Ground-state bootstrap of a circuit of four Josephson junctions on three islands

Superconducting islands 1, 2 and 3 and the ground, 0, are joined by the junctions 1–3, 2–0 (area 0.5), 2–3 and 3–0. A junction of the default area, 1, has capacitance C and Josephson energy 4, in units of e²/2C. A further capacitance C joins each of 1–2 and 2–3. H = 4nᵀc⁻¹n + V, where c is the capacitance matrix in units of C, nⱼ = −i ∂/∂φⱼ counts Cooper pairs, with no cut-off, and
  V = −2 cos φ₂ − 4 cos φ₃ − 4 cos(φ₁ − φ₃) − 4 cos(φ₂ − φ₃).
Bound the ground energy E₀ on both sides.

Bounds, including derived ones, are rounded outwards (lower ones down, upper ones up). Gaps and growth factors come from the printed numbers.

Here c = [2, −1, −1; −1, 3.5, −2; −1, −2, 4], so the charging energy is (80n₁² + 96n₁n₂ + 88n₁n₃ + 56n₂² + 80n₂n₃ + 48n₃²)/17. The ground state is invariant under (φ₁, φ₂, φ₃) → (−φ₁, −φ₂, −φ₃). For an angle θ, write i[H, θ] = 2κm with [θ, m] = i, and V′ = i[m, V]. The stationarity of m sin tθ is the recursion 2κt⟨m cos tθ m⟩ = ⟨V′ sin tθ⟩ − ½κt³⟨cos tθ⟩. For instance, at t = 1:
  θ = φ₁ − φ₃: κ = 40/17, m = 0.9n₁ + 0.2n₂ − 0.1n₃, V′ = 0.4 sin φ₂ − 0.4 sin φ₃ + 4 sin(φ₁ − φ₃) + 1.2 sin(φ₂ − φ₃)
    ⟨m cos θ m⟩ = (170 + 17⟨cos φ₁⟩ − 100⟨cos(φ₁ − φ₃)⟩ + 51⟨cos(φ₁ − φ₂)⟩ − 17⟨cos(φ₁ + φ₂ − φ₃)⟩ − 17⟨cos(φ₁ − 2φ₃)⟩ + 17⟨cos(φ₁ − φ₂ − φ₃)⟩ − 170⟨cos(2φ₁ − 2φ₃)⟩ − 51⟨cos(φ₁ + φ₂ − 2φ₃)⟩)/400
  θ = φ₂: κ = 56/17, m = (6n₁ + 7n₂ + 5n₃)/7, V′ = (14 sin φ₂ + 20 sin φ₃ + 4 sin(φ₁ − φ₃) + 8 sin(φ₂ − φ₃))/7
    ⟨m cos θ m⟩ = (119 − 196⟨cos φ₂⟩ + 68⟨cos φ₃⟩ − 119⟨cos 2φ₂⟩ − 170⟨cos(φ₂ + φ₃)⟩ + 170⟨cos(φ₂ − φ₃)⟩ − 34⟨cos(φ₁ + φ₂ − φ₃)⟩ + 34⟨cos(φ₁ − φ₂ − φ₃)⟩ − 68⟨cos(2φ₂ − φ₃)⟩)/784

For a real periodic F, H is the local energy ε = (H exp F)/exp F plus a positive form in the operators ∂ⱼ − ∂ⱼF. Take
  F = 0.3 cos φ₂ + 0.6 cos φ₃ + 0.7 cos(φ₁ − φ₃) + 0.9 cos(φ₂ − φ₃)
  ∂₁F = −0.7 sin(φ₁ − φ₃)
  ∂₂F = −0.3 sin φ₂ − 0.9 sin(φ₂ − φ₃)
  ∂₃F = −0.6 sin φ₃ + 0.7 sin(φ₁ − φ₃) + 0.9 sin(φ₂ − φ₃)
  ε = (−767 − 42 cos φ₁ − 538 cos φ₂ − 1088 cos φ₃ − 1000 cos(φ₁ − φ₃) − 189 cos(φ₁ − φ₂) + 63 cos 2φ₂ + 180 cos(φ₂ + φ₃) − 1340 cos(φ₂ − φ₃) + 216 cos 2φ₃ + 42 cos(φ₁ + φ₂ − φ₃) + 42 cos(φ₁ − 2φ₃) − 42 cos(φ₁ − φ₂ − φ₃) + 108 cos(2φ₂ − φ₃) + 108 cos(φ₂ − 2φ₃) + 245 cos(2φ₁ − 2φ₃) + 189 cos(φ₁ + φ₂ − 2φ₃) + 243 cos(2φ₂ − 2φ₃))/425
A sum of squares proves ε ≥ −8.8, so E₀ ≥ −8.8.

At level L, an operator O combines products of up to L of V's exponentials, and of up to L − 1 with one nⱼ. Every state has ⟨O†O⟩ ≥ 0, and the ground state is stationary and has ⟨O†[H, O]⟩ ≥ 0 too. The least and greatest ⟨H⟩ that they allow bound E₀, by exactly checked semidefinite duals. The gap is from the lower bound to the best trial energy, relative to the zero-point energy, E₀ − min V ≈ 6.38.

L | operators | lower, from ⟨O†O⟩ alone | lower | upper | gap | seconds
1 | 12 | −8.32 | −8.17 | none | 0.086 | 0.09
2 | 62 | −7.684 | −7.636 | −5.99 | 0.0022 | 5

Trial states give E₀ ≤ −5.06 (a product state) and E₀ ≤ −7.622 (all |nⱼ| ≤ 9). With constraints left out at level 2:

restriction | lower | distance from the best trial energy grows by
only multiples of one term's angle | −7.640 | ×1.3
no product of two exponentials | −7.711 | ×6.4
no new operator uses φ₁ − φ₃ | −7.81 | ×13
no new operator uses φ₂ − φ₃ | −7.656 | ×2.4
no new operator uses φ₃ | −7.655 | ×2.4

The constraints bound other means too. The last two columns are uncertified.

mean of | certified at level 2, with ⟨H⟩ ≤ the trial energy | an optimum of ⟨O†O⟩ ≥ 0 at level 1 | product state
cos(φ₁ − φ₃) | [0.715, 0.739] | 0.74 | 0.41
cos φ₂ | [0.681, 0.697] | 0.70 | 0.71
cos(φ₂ − φ₃) | [0.8133, 0.8195] | 0.82 | 0.56
cos φ₃ | [0.731, 0.747] | 0.75 | 0.80
n₁² | [0.382, 0.428] | 0.31 | 0.15
n₁n₂ | [−0.113, −0.091] | −0.082 | 0 within 10⁻⁴
n₃² | [1.039, 1.074] | 0.84 | 0.56

O = −0.1 sin φ₂ + 0.1 sin φ₃ + 0.6 sin(φ₁ − φ₃) − sin(φ₂ − φ₃) has zero mean, ⟨O[H, O]⟩ ≤ 1.212 and ⟨O²⟩ ≥ 0.369, so E₁ − E₀ ≤ 3.285 (diagonalization gives 2.821). With a flux phase of π on junction 2–3 instead, level 2 and a trial state put E₀ in [−5.387, −5.375], higher by at least 2.23. Second-order perturbation theory gives −12.51, which is provably too low. The harmonic approximation min V + ½Σω, with min V ≈ −14 and ω ≈ 3.19, 4.87, 5.66, gives −7.14, which is provably too high.